Weighted clusters for the spin-1/2 XXZ model on the J₁–J₂–J₃ honeycomb lattice, J = (1, 1, 0.8), Δ = 1.5

Spins 1/2 sit on the infinite J₁–J₂–J₃ honeycomb lattice. Its 2D cell has two sites (A1, A2), and A2(−1,0) is A2 shifted by (−1,0) cells. Each cell's twelve bonds form three symmetry classes:
class 1, J₁ = 1: A1–A2, A1–A2(−1,0), A1–A2(0,−1) (first neighbours, making a connected net)
class 2, J₂ = 1: A1–A1(1,0), A1–A1(0,1), A1–A1(1,−1), A2–A2(1,0), A2–A2(0,1), A2–A2(1,−1) (second neighbours, making separate nets)
class 3, J₃ = 0.8: A1–A2(1,−1), A1–A2(−1,1), A1–A2(−1,−1) (third neighbours, making separate nets)
H = Σ J (SˣᵢSˣⱼ + SʸᵢSʸⱼ + Δ SᶻᵢSᶻⱼ) counts each bond once, with Δ = 1.5 and ħ = 1. Bound the ground-state energy per site, e.

Bounds are rounded outwards (lower ones down, upper ones up). Gaps and percentages come from the printed numbers.

Let t₁, t₂, t₃ be the means of ⟨SˣSˣ + SʸSʸ⟩ over each class and z₁, z₂, z₃ those of ⟨SᶻSᶻ⟩ over each class. Then e = 1.5 t₁ + 3t₂ + 1.2 t₃ + 2.25 z₁ + 4.5 z₂ + 1.8 z₃. One bond splits by its total Sᶻ, with levels −0.875, 0.125, 0.375 in classes 1 and 2; −0.7, 0.1, 0.3 in class 3. Term by term, e ≥ −(9/2) × 0.875 − (3/2) × 0.7 = −4.9875.

Any state bounds e from above. These repeat a unit along the given cell vectors, perhaps with commuting or disjoint gates on top, so that interval arithmetic can evaluate them on the infinite lattice.
optimized unit | repeated by | e ≤
four unentangled spins | (1,0) (1,−2) | −0.6375 + 10⁻⁶
four spins with 24 commuting gates exp(−iθSᶻSᶻ), one a bond, in local axes | (1,0) (1,−2) | −0.7665
one 16-site cluster | (3,−2) (1,2) | −0.7395
one 16-site cluster joined by four 4-site gates | (3,−2) (1,2) | −0.7643

For Anderson's cluster bound, spread one cell's total couplings, 3 for t₁, 6 for t₂, 2.4 for t₃, 4.5 for z₁, 9 for z₂ and 3.6 for z₃, over the matching terms in a cluster, to make an operator W. Averaged over its symmetry copies, ⟨W⟩ = 2e in the ground state, so e ≥ λ/2 for its lowest eigenvalue λ. The weights can be tuned, and other terms added with weights that cancel over equivalent places, since neither changes that average. These are six of 50 clusters tried with tuned weights, each the best trade-off of bound and simplicity in its size range, except V, picked as a weaker contrast:
I, A1 with four of its twelve neighbours: A1, A2(−1,0), A2(0,−1), A1(−1,0), A1(0,−1)
II, A1 with six of its twelve neighbours: A1, A2, A2(−1,0), A2(0,−1), A2(−1,−1), A1(−1,0), A1(0,−1)
III, a 5-site simplex with four of its 19 neighbours: A1, A2, A1(1,0), A2(0,−1), A2(1,−1), A1(1,−1), A1(0,1), A1(1,1), A1(−1,1)
IV, A1 with eleven of its twelve neighbours: A1, A2, A2(−1,0), A2(0,−1), A1(−1,0), A1(0,−1), A1(1,−1), A1(−1,1), A1(1,0), A1(0,1), A2(1,−1), A2(−1,1)
V, a 6-site simplex with six of its 18 neighbours: A1, A2, A1(1,0), A2(0,−1), A1(1,−1), A2(1,−1), A1(0,1), A1(0,−1), A2(1,0), A2(−1,0), A1(2,−1), A2(1,−2)
VI, A1 with its twelve neighbours and one further site: A1, A2, A2(−1,0), A2(0,−1), A2(−1,−1), A1(−1,0), A1(0,−1), A1(1,−1), A1(−1,1), A1(1,0), A1(0,1), A2(1,−1), A2(−1,1), A1(1,1)

The table has certified lower bounds on e, with the number of free weights in brackets. The gap is from a row's best bound to the best trial state's energy, relative to that energy's magnitude, 0.7665.
cluster | sites | bonds by class | equal weights | tuned weights | added pair terms | added four-site terms | gap | seconds
I | 5 | 4+4+2 | −1.4084 | −1.3473 (6) | none free | −1.3473 (12) | 76% | <0.1
II | 7 | 7+8+3 | −1.3997 | −1.2049 (16) | none free | −1.2047 (81) | 57% | 0.2
III | 9 | 7+12+5 | −1.0892 | −1.0509 (22) | −1.0492 (28) | not run | 37% | 0.4
IV | 12 | 13+19+8 | −1.0676 | −0.9270 (38) | −0.9200 (58) | not run | 20% | 11
V | 12 | 12+18+9 | −1.1869 | −1.0759 (6) | none free | −1.0485 (40) | 37% | 2
VI | 14 | 15+23+10 | −1.0213 | −0.8858 (48) | −0.8741 (84) | not run | 14% | 59
On VI, tuned weights close 53% of the gap from −1.0213 and added pair terms 4.6%.

Number the sites of I from 1 to 5. Each row's terms share its weight evenly.
for | terms | equal weight | mean in a ground state of that W | tuned weight
t₁ | 1–2, 1–3 | 1.5 | 0.027 | 1.4
t₁ | 2–4, 3–5 | 1.5 | 0.130 | 1.6
t₂ | 1–4, 1–5 | 3 | −0.039 | 3.3
t₂ | 2–3 | 1.5 | −0.375 | 1.3
t₂ | 4–5 | 1.5 | −0.377 | 1.4
t₃ | 2–5, 3–4 | 2.4 | −0.240 | 2.4
z₁ | 1–2, 1–3 | 2.25 | 0.014 | 2
z₁ | 2–4, 3–5 | 2.25 | 0.086 | 2.5
z₂ | 1–4, 1–5 | 4.5 | −0.019 | 4.8
z₂ | 2–3 | 2.25 | −0.198 | 1.8
z₂ | 4–5 | 2.25 | −0.196 | 2.4
z₃ | 2–5, 3–4 | 3.6 | −0.134 | 3.6
Equal weights let t₂ be −0.377 on 4–5 but −0.039 on the equivalent 1–4. Tuning gives these two terms the weights 1.4 and 1.7, and both means become −0.153 in a mixture of the tuned W's lowest states. For total Sᶻ = 1/2, 3/2, 5/2, W's lowest levels are −2.6953, −0.3868, 4.2750. With these rounded weights, interval Cholesky factorization proves W ≥ −2.6953, so e ≥ −1.3477. The table's −1.3473 comes from a separate certificate, with the weights tuned to seven decimals.

The best lower bound is the table's entry for VI with added pair terms, whose certificate isn't printed. So −0.8741 ≤ e ≤ −0.7665, which is 0.1290 to 0.2366 below the unentangled state's −0.6375. Diagonalizing 16 sites with periods (3,−2) (1,2) gives an uncertified −0.7958.
uncertified mean | optimum of cluster VI | best trial state | difference × coefficient in e
t₁ | 0.0148 | −0.0002 | −0.0225
t₂ | −0.0928 | −0.0452 | 0.1428
t₃ | −0.1295 | −0.0527 | 0.0922
z₁ | 0.0372 | 0.0713 | 0.0767
z₂ | −0.0648 | −0.0751 | −0.0464
z₃ | −0.1414 | −0.2168 | −0.1357
The last column adds up to 0.1071, which differs from cluster VI's gap of 0.1076 owing to rounding.

Retuning cluster IV, without added terms, at other values of Δ gives these bounds, beside some of its uncertified means:
Δ | e ≥ | z₁ | z₂ | z₃
0 | −0.5757 | 0.01 | −0.03 | −0.07
0.5 | −0.6672 | 0.01 | −0.04 | −0.08
1 | −0.7824 | 0.02 | −0.05 | −0.12
2 | −1.0907 | 0.05 | −0.07 | −0.18
2.5 | −1.2674 | 0.06 | −0.07 | −0.20
3.5 | −1.6449 | 0.07 | −0.08 | −0.22
Used as a trial state at another Δ, the original ground state has energy e + (1.5 z₁ + 3z₂ + 1.2 z₃)(Δ − 1.5), which can't be below that row's bound. Since e ≤ −0.7665, Δ = 3.5 gives 1.5 z₁ + 3z₂ + 1.2 z₃ ≥ (−1.6449 + 0.7665)/2 ≥ −0.440 and Δ = 0 gives 1.5 z₁ + 3z₂ + 1.2 z₃ ≤ (−0.5757 + 0.7665)/(−1.5) ≤ −0.127.